Gap of a valence-bond solid of spin 3/2

An infinite chain repeats the sites A, B, of spins 3/2, 3/2. H = Σhᵢ has 2P(3) on AB and 2P(2) + P(3) on BA, where P(J) projects two neighbours on total spin J. Bound the bulk gap Δ.

All bounds are rounded outwards (lower ones down, upper ones up). The percentage width comes from the printed bounds, as does the percentage after “at least”, which is rounded down.

The ground state Ω has n = 1, 2 spin-½ singlets on AB, BA, which caps J at 2, 1, and is unique by the AKLT argument. With x = Sᵢ·Sᵢ₊₁:
AB: J = 0, 1, 2, 3 has x = −15/4, −11/4, −3/4, 9/4, so h = (4x + 15)(4x + 11)(4x + 3)/2880
BA: J = 0, 1, 2, 3 has x = −15/4, −11/4, −3/4, 9/4, so h = −(4x + 15)(4x + 11)(12x − 31)/1920

Upper bounds. The single mode ΣuᵢSᵢᶻΩ is orthogonal to Ω. Sᵢᶻ raises a bond's total spin J by at most 1, so the bond costs K|uᵢ − uᵢ₊₁|², with K the product of the top J's probability, the mean squared matrix element and the first penalty. Correlations are ⟨SᵢᶻSⱼᶻ⟩ = (Sᵢ+1)(Sⱼ+1)/3 times −n/(n+2) for each bond between.
bond | J: probability | squared element | K | −n/(n+2)
AB | 0: 1/6, 1: 5/12, 2: 5/12 | 2 → 3: 7/20 | 7/24 | −1/3
BA | 0: 3/8, 1: 5/8 | 1 → 2: 2/3 | 5/6 | −1/2
For uᵢ = (−1)ⁱ a cell has energy 9/2 and squared norm 25/3, so Δ ≤ 27/50. Optimizing a plane wave that alters Ω's matrix-product tensors on 1, 2, 3, 4 sites (7, 30, 94, 386 parameters, 0.8 s) gives Δ ≤ 0.508, 0.4491, 0.4444, 0.4437 at a phase per cell of 0. On 3 sites, waves with Sᶻ = 0, 1, 2 give 0.4444, 0.4444, 1.08.

On three sites the penalized spins of the two bonds overlap by 6j symbols. The lowest sectors of h₁ + h₂ with several states in which both bonds can be penalized:
sites | total spin | bond spins | overlaps | least nonzero level
ABA | 3/2 | 3 × 2,3 | [[√35/20,1/20]] | 200E³ − 1000E² + 1529E − 728 = 0, E = 0.9924
ABA | 5/2 | 3 × 2,3 | [[√10/5,1/5]] | 25E³ − 125E² + 158E − 56 = 0, E = 0.6242
ABA | 7/2 | 3 × 2,3 | [[√3/2,1/2]] | 2E² − 10E + 9 = 0, E = (5 − √7)/2
BAB has the same least levels as ABA.
Over all sectors, listed or not, the nonzero levels are at least 0.6241 on ABA and BAB. As H² ≥ Σ(hᵢ + hᵢ₊₁)² − Σhᵢ², and h² is at most its largest weight times h, H² ≥ γH holds with γ, set by AB, equal to 0.6241 + 0.6241 − 2, which is not positive.

A short certificate, checked exactly:
on ABAB, 0.45{h₁,h₂} + {h₁,h₃} + 0.45{h₂,h₃} + 0.7P₁(3) + 1.78P₂(2) + 0.6P₂(3) + 0.78P₃(3) ≥ 0
on BABA, 0.55{h₁,h₂} + {h₁,h₃} + 0.55{h₂,h₃} + 0.9P₁(2) + 0.05P₁(3) + 2.04P₂(3) + 0.84P₃(2) + 0.11P₃(3) ≥ 0
More distant products are ≥ 0, so adding the translates gives H² ≥ 0.24H, and Δ ≥ 0.24.

Lower bounds. Let εₘ be the least nonzero level of m consecutive terms with open ends. Terms more than 1 apart commute, so their products are ≥ 0, and ‖h‖ ≤ 2. Squaring the block and adding its translates, as Knabe did, then gives Δ ≥ (mεₘ − 2)/(m − 1). Gosset and Mozgunov's weights j(m + 1 − j) on the terms give (28/27)(ε₆ − 3/14) at m = 6. More flexibly, a semidefinite program makes Σᵢⱼhᵢhⱼ/(m − |i − j|) − γΣhᵢ/m + Y⊗1 − 1⊗Y ≥ 0 on the block, where Y acts on the excited states of m − 1 terms, within each total spin. Over all translates Y cancels and only distant products are missing, so H² ≥ γH and Δ ≥ γ.
m | largest matrix | εₘ ≥ | its total spin and sites | Knabe | Gosset–Mozgunov | unknowns in Y | γ | seconds
2 | 4 | 0.6241 | 5/2, ABA | none | none | 3 | fails (≈ −0.63) | 0.02
3 | 11 | 0.5604 | 2, ABAB | none | none | 34 | 0.285 | 0.1
4 | 36 | 0.5361 | 5/2, ABABA | 0.0481 | 0.162 | 371 | 0.430 | 0.3
5 | 120 | 0.5181 | 3, ABABAB | 0.147 | 0.254 | 4316 | 0.4407 | 18
6 | 426 | 0.5022 | 5/2, ABABABA | 0.202 | 0.298 | – | not run | 0.9

What mattered at m = 4. Each version of that inequality is limited by a worst block state (uncertified), whose products at distance 0, 1, … add up to about the best γ, in units of its energy. With Y = 0 it has 16, 34, 34, 16% of its energy on successive terms (averaged over degenerate states), whereas Y forces equal shares, on average over where the block starts.
version | % of its energy in the leading parts of h | products by distance | γ
Y = 0 | AB(3): 49, BA(2): 47, BA(3): 4 | 1.962, −2.005, 0.188, 0.003 | 0.147
no products beyond distance 1 | AB(3): 49, BA(2): 46, BA(3): 5 | 1.954, −1.970 | none
full | AB(3): 51, BA(2): 47, BA(3): 2 | 1.978, −1.760, 0.205, 0.008 | 0.430

So 0.4407 ≤ Δ ≤ 0.4437, a width of 0.68% of the upper bound. The bound from the best explicit u above is too high by at least 21%.